Stark shift of siletane at 200 kV/cm

Treat siletane (SMILES C1C[SiH2]C1), in one puckered conformation, as a rigid rotor with principal axes a, b and c, ignoring nuclear spin and any torsion or inversion (whose tunnelling can average away a component of a real dipole). Its calculated dipole (B3LYP/def2-SVPD) is 0.41 D along the a axis and 0.13 D along the c axis. With no angular momentum about the field, a state is a function of the field's direction n = (x, y, z) in the frame (a, b, c). In GHz, with its rounded rotational constants, a coupling of 0.5034 per D·kV/cm and L = −i n×∇ on the unit sphere,

H = 8.79 L_x² + 6.13 L_y² + 4.15 L_z² − 41.3x − 13.1z.

Bound its lowest eigenvalue E, and how well 200 kV/cm orients the dipole. All claims are about this model, not about experiment.

Bounds, including derived ones and any figure marked "at least", are rounded outwards (lower ones down, upper ones up), and the field term's minimum is rounded down. Gaps and percentages come from the printed bounds.

The field term alone gives E ≥ −43.3279. To use the kinetic energy, take Barta's bound E ≥ min Hψ/ψ with ψ = exp(k·n). The linear part of this local energy is (10.28k_x − 41.3)x + (14.92k_z − 13.1)z, when k_y = 0, and the rest is −8.79(n×k)_x² − 6.13(n×k)_y² − 4.15(n×k)_z². Cancelling the linear part, with k ≈ (4.02, 0, 0.878), proves E ≥ −103.7, worse than before. The better choice k = (1.6, 0, 0.43) has

Hψ/ψ ≈ −24.852x − 6.684z − 1.133x² + 8.435xz − 12.249y² − 15.693z².

Add 16.84(x² + y² + z² − 1), which is zero, and complete the squares:

15.71(x + 0.2685z − 0.7911)² + 4.591y² + 0.01476(z − 0.3821)² − 26.673.

Done in exact fractions, this gives E ≥ −26.68.

From above, k = (1.94, 0, 0.5) has |⟨n⟩| = coth 2|k| − 1/(2|k|) = 0.7510860, with |k| = 2.003397, and energy (0.7510860/2.003397)(5.14·1.94² + 7.46·0.5² − 41.3·1.94 − 13.1·0.5). Hence E ≤ −24.542.

For a convergent ladder, keep the spherical harmonics up to J, and within the rest replace the field term by its minimum, about −43.3279. That lowers H and leaves only shell J + 1 coupled; higher shells lie above 4.15(J + 2)(J + 3) − 43.3279. At J = 0 the coupled levels solve E = −41.3²/[3(−33.05 − E)] − 13.1²/[3(−28.41 − E)], the rest of shell 1 lies at −30.39, and the bound is the least of all these.

J | lower | Ritz (upper) | gap/|E| | time
0 | −47 | 0 | 191% | 4 ms
1 | −33 | −20 | 53% | 5 ms
2 | −25.15 | −24.18 | 3.9% | 7 ms
3 | −24.654 | −24.619 | 0.14% | 5 ms
4 | −24.64204 | −24.64139 | 0.0026% | 6 ms
5 | −24.641883 | −24.641875 | 3.2×10⁻⁵% | 7 ms
6 | −24.641882 | −24.641881 | 4.1×10⁻⁶% | 10 ms

So the exponentials miss E by 8.3% from below and 0.41% from above, and the ladder passes them at J = 2 and J = 3. Second-order perturbation theory, −(41.3²/10.28 + 13.1²/14.92)/3 = −59.1, is too low by at least 34. Harmonic libration about the field, with quanta 19.91 and 23.05, gives half their sum less 43.3279, or −21.85, too high by at least 2.7. Taken alone, the dipole along a gives [−23.390, −23.389] and the dipole along c gives [−3.3143, −3.3142]; their sum is too low by at least 2.0.

E is concave in the field, and its slope against the relative field is −√(41.3² + 13.1²)⟨cos⟩, for the angle between dipole and field. At 198 and 202 kV/cm it is at least −24.3169 and −24.96742, against at most −24.64188 midway. So (−24.3169 + 24.64188)/0.01 ≤ √(41.3² + 13.1²)⟨cos⟩ ≤ (−24.64188 + 24.96742)/0.01, and for siletane ⟨cos⟩ lies in [0.7500, 0.7514]. The last Ritz state has ⟨n⟩ = (0.728, 0, 0.189), uncertified, for a dipole along (0.953, 0, 0.302). The next eigenvalue of this H, 10.28 above E without a field, lies in [−1.330877, −1.330875] by the last row's matrices, which is 23.3110 to 23.3111 above it.

Gaps and ratios use the printed bounds unless stated. Intermediate decimals and uncertified values are each rounded from full precision. The comparisons with E use the table's best bounds, which are tighter than the worked exponentials'.